BHe⁶⁺ at a bond length of 0.8, lowest π state: a short moment bootstrap, with its complete proof

An electron moves around two fixed nuclei on the z axis: A, of charge 5, at z = −0.4, and B, of charge 2, at z = 0.4. The boron nucleus is A, not B. The electron's distances are a from A and b from B. E is the lowest level with angular momentum 1 about the z axis. In atomic units, without the constant Coulomb energy between A and B,
  H = −∇²/2 + V, with V = −5/a − 2/b.
A large variational calculation gives a computed E, which guides the searches but is not used in the proofs. The task is to bound E from both sides without a basis set, by a proof that can be checked by hand.

Use the prolate spheroidal coordinates λ = 5(a + b)/4 and μ = 5(a − b)/4, and let p = λ² − μ², so that λ ≥ 1, −1 ≤ μ ≤ 1 and V = 15μ/(2p) − 35λ/(2p). The lowest state is unique and has no nodes beyond those that its symmetry forces, so it is χ times a function of λ and μ, where χ = x + iy. As ∇²χ = 0, ∇²(χf) = χΔf, where Δf = ∇²f + 2∇χ·∇f/χ. Then
  |∇λ|² = 25(λ² − 1)/(4p), |∇μ|² = 25(1 − μ²)/(4p), ∇λ·∇μ = 0, Δλ = 25λ/p, Δμ = −25μ/p.

Let ψ be the lowest state, ⟨X⟩ the mean of X with weight |ψ|², and g = ∇ ln(ψ/χ). For any function f, ⟨f(H − E)⟩ = 0, which after integrating by parts reads
  ⟨f|g|²/2 + f(V − E) − Δf/4⟩ = 0.
For any vector field Y, integrating by parts gives
  ⟨Y·g + div Y/2⟩ = 0,
where div includes the weight |χ|², so that div(h∇v) = ∇h·∇v + hΔv. Here Y and ∇f must stay bounded near the charges, have no jumps, and grow at most like a power, so that no boundary term is left. The bootstrap keeps a few of these identities, forgets that they come from a wave function, and allows any probability distribution of the configuration and of g that satisfies them. The bound is the lowest energy of any allowed distribution. An identity that this distribution already satisfies can't improve it alone. One that it violates may not either, if other distributions tie with it. To prove a bound, add the identities with multipliers, so that f and Y become sums. Completing the square in g gives
  ⟨f(V − E) − Δf/4 + div Y/2 − |Y|²/(2f)⟩ ≤ 0, provided that f ≥ 0.
So if the function in these brackets is nowhere negative with E₀ in place of E, then (E − E₀)⟨f⟩ ≥ 0, and E ≥ E₀. “Proved” means that this was verified rigorously for all configurations by Bernstein subdivision. Proved bounds are rounded outwards, the window comes from the printed bounds, and its percentage is rounded up. Limits are for ε → 0⁺, and a vanishing probability can still add to a mean that is large there. The distributions are rounded, so they meet even the kept identities only to within about 3% of their terms.

Each round scans a list of 18 simple identities for single additions, taking each f with its matching Y. It also looks for groups, by adding all the identities up to some degree and, if they gain, dropping the least useful in turn. It sets aside additions that gain too little, are numerically doubtful, or would bring more than 6 new identities or 9 in all. Of the rest it keeps the one with the largest estimate of ln(old gap/new gap)/(n + 1), even if another has a better bound. Here n is the number of identities added, and the gap is to the computed E. Any other additions shown are picked afterwards, and only if their bounds are worse and don't nearly tie. The tests on the distributions also come afterwards, and play no part in the choice.

Start with (1) and (2):
  (1) f = 1: ⟨|g|²⟩/2 + 15⟨μ/p⟩/2 − 35⟨λ/p⟩/2 − E = 0.
  (2) Y = ∇λ: ⟨∇λ·g⟩ + 25⟨λ/p⟩/2 = 0.
With f = 1 and Y = 2∇λ, E ≥ −12.5 is proved.
The allowed distribution with the lowest energy is about this one (computed), which no wave function has:
  probability 1 at λ = 1/ε + 1, μ = 0 (far away, in the midplane), with g = −2∇λ
  probability 2ε at λ = 1, μ = ε − 1 (at A), with g = −2∇λ

Round 1. Some of the candidate identities, tested on this distribution with E = −12.5:
  (3) Y = ∇μ: ⟨∇μ·g⟩ − 25⟨μ/p⟩/2 = 0.
    Here the left side is 0 + 12.5 ≈ 12.5.
  (4) f = μ: ⟨μ|g|²⟩/2 + 25⟨μ/p⟩/4 − 35⟨λμ/p⟩/2 + 15⟨μ²/p⟩/2 − E⟨μ⟩ = 0.
    Here the left side is 0 − 6.3 + 17.5 + 7.5 + 0 ≈ 18.7.
  (5) Y = μ∇λ: ⟨μ∇λ·g⟩ + 25⟨λμ/p⟩/2 = 0.
    Here the left side is 0 − 12.5 ≈ −12.5.
  (6) Y = μ∇μ: ⟨μ∇μ·g⟩ + 25⟨1/p⟩/8 − 125⟨μ²/p⟩/8 = 0.
    Here the left side is 0 + 3.1 − 15.6 ≈ −12.5.
Adding identities to those kept so far would give (computed):
  (3): E ≥ −6.1
  (4) and (5): E ≥ −10.1
  (6): E ≥ −5.8
  (5): no gain (meaning under about 1% of what is left to gain)
  (3) and (6): E ≥ −5.2
Keep (3) and (6). With f = 1 and Y = 1.22∇λ + (0.627 − 0.26μ)∇μ, E ≥ −5.183 is proved.
The allowed distribution with the lowest energy is about this one (computed), which no wave function has:
  probability 0.9 at λ = 2.11, μ = −0.44 (0.67 from A), with g = −1.22∇λ − 0.741∇μ
  probability 0.1 at λ = 2.1, μ = 1 (on the axis, 0.44 from B), with g = −1.22∇λ − 0.367∇μ

Round 2. Some of the candidate identities, tested on this distribution with E = −5.183:
  (4) as above.
    Here the left side is −1.16 − 0.40 + 2.36 + 0.53 − 1.53 ≈ −0.20.
  (5) as above.
    Here the left side is 1.69 − 1.68 ≈ 0.01.
  (7) Y = λ∇μ: ⟨λ∇μ·g⟩ − 25⟨λμ/p⟩/2 = 0.
    Here the left side is −1.67 + 1.68 ≈ 0.01.
  (8) Y = μ²∇μ: ⟨μ²∇μ·g⟩ + 25⟨μ/p⟩/4 − 75⟨μ³/p⟩/4 = 0.
    Here the left side is −0.153 − 0.398 − 0.212 ≈ −0.763.
  (9) f = λ: ⟨λ|g|²⟩/2 − 25⟨λ/p⟩/4 − 35⟨λ²/p⟩/2 + 15⟨λμ/p⟩/2 − E⟨λ⟩ = 0.
    Here the left side is 8.8 − 3.2 − 18.7 − 1.0 + 10.9 ≈ −3.2.
  (10) Y = λ∇λ: ⟨λ∇λ·g⟩ + 125⟨λ²/p⟩/8 − 25⟨1/p⟩/8 = 0.
    Here the left side is −13.3 + 16.7 − 0.8 ≈ 2.6.
Adding identities to those kept so far would give (computed):
  (4) and (5): E ≥ −5.151
  (7): no gain
  (8): E ≥ −5.143
  (9) and (10): E ≥ −5.175
Keep (8). The optimum is near f = 1 and Y = 1.21∇λ + (0.652 − 0.244μ − 0.0519μ²)∇μ.
The search goes on, and adds identities in two more rounds. A short proof is then sought for each round in turn, from the last back, and this is the latest round that gives one. The best bound proved along the way, by Bernstein subdivision, is E ≥ −5.0879, with f = 1 + 0.005λ² and Y = (1.13 + 0.054λ − 0.004μ²)∇λ + (0.6519 − 0.246μ + 0.003λ² − 0.052μ²)∇μ.

No short proof is found for E₀ = −5.15, so settle for E₀ = −5.16. Try larger and larger scales for the multipliers, rounding them to whole numbers one at a time and optimizing the rest again. The shortest proof found has f = 100 and Y = 121∇λ + (65 − 25μ − 5μ²)∇μ. Then
  Δf = 0
  div Y = 25(484λ − 5(5 + 54μ − 25μ² − 6μ³))/(4p)
  |Y|² = 366025(λ² − 1)/(4p) + 25(1 − μ²)(65 − 25μ − 5μ²)²/(4p)
  U = f(V − E₀) − Δf/4 + div Y/2 = −0.125(125(5 + 6μ − 25μ² − 6μ³) + 1900λ − 4128p)/p
No term of f is negative, so it remains to show that 2fU ≥ |Y|². Multiply by D = 4(λ² − μ²), which is positive:
  2DU = −625 − 1900λ − 750μ + 4128λ² − 1003μ² + 750μ³
  D|Y|² = −260400 − 81250μ + 366025λ² − 106250μ² + 87500μ³ + 1250μ⁴ − 6250μ⁵ − 625μ⁶
  N = D(2fU − |Y|²) = 197900 − 190000λ + 6250μ + 46775λ² + 5950μ² − 12500μ³ − 1250μ⁴ + 6250μ⁵ + 625μ⁶
N/(Df²) is lowest near λ = 2.1, μ = −0.27, so try simple squares, including some that are small there, along with factors that can't be negative in any configuration, and choose among them by linear programming:
  N = 30000(2 − λ)² + 206(19 − 9λ)² + 3125μ²(1 − μ)²(1 − μ²) + 3125(1 + μ)²(1 − μ²) + 409 + 452λ + 89λ² + 2825μ² + 1875μ⁴ + 3750μ⁶
In the final forms, every term is a product of squares and of factors that are nonnegative in the allowed ranges, so N ≥ 0 everywhere, and E ≥ −5.16.

For an upper bound, try ψ = χP exp(−S), with S = αλ and P a polynomial. With the parameters optimized (computed), a constant polynomial gives −4.8218.
For one more term in it, 10 candidates are tried. The best, and a few of those that do clearly worse, would give:
  μ⁴: −4.8280
  μ: −5.0437
  λ²μ²: −4.8251
  λ³: −4.8225
Keep μ.
The other nine are tried for the next term, and are listed in the same way:
  λ²: −5.0440
  λμ²: −5.0712
  μ²: −5.0765
Keep μ².

Take S = 6λ/5 and P = 3 − 2μ + μ². By the variational principle E ≤ ⟨WP² + |∇P|²/2⟩/⟨P²⟩, where ⟨X⟩ is now the mean of X with weight |χ|² exp(−2S). Here
  W = V + ΔS/2 − |∇S|²/2 = (9 − 5λ + 15μ − 9λ²)/(2p)
  P² = 9 − 12μ + 10μ² − 4μ³ + μ⁴
  |∇P|²/2 = 25(1 − 2μ + 2μ³ − μ⁴)/(2p)
The volume element times |χ|² is proportional to (1 − μ²)(λ² − 1)(λ² − μ²), with μ from −1 to 1 and λ from 1 to ∞. Every integrand is then a polynomial times exp(−kλ), and the integrals Aₙ of λⁿ exp(−kλ) obey Aₙ = A₀ + nAₙ₋₁/k.
With the exact means, ⟨P²⟩ ≈ 10.9656 and ⟨WP² + |∇P|²/2⟩ ≈ −55.6594, which proves E ≤ −5.0758.

Together, −5.16 ≤ E ≤ −5.0758, a window of 0.0842. The continuum for this symmetry starts at 0, so the state is bound, and the window is at most 1.7% of its binding energy.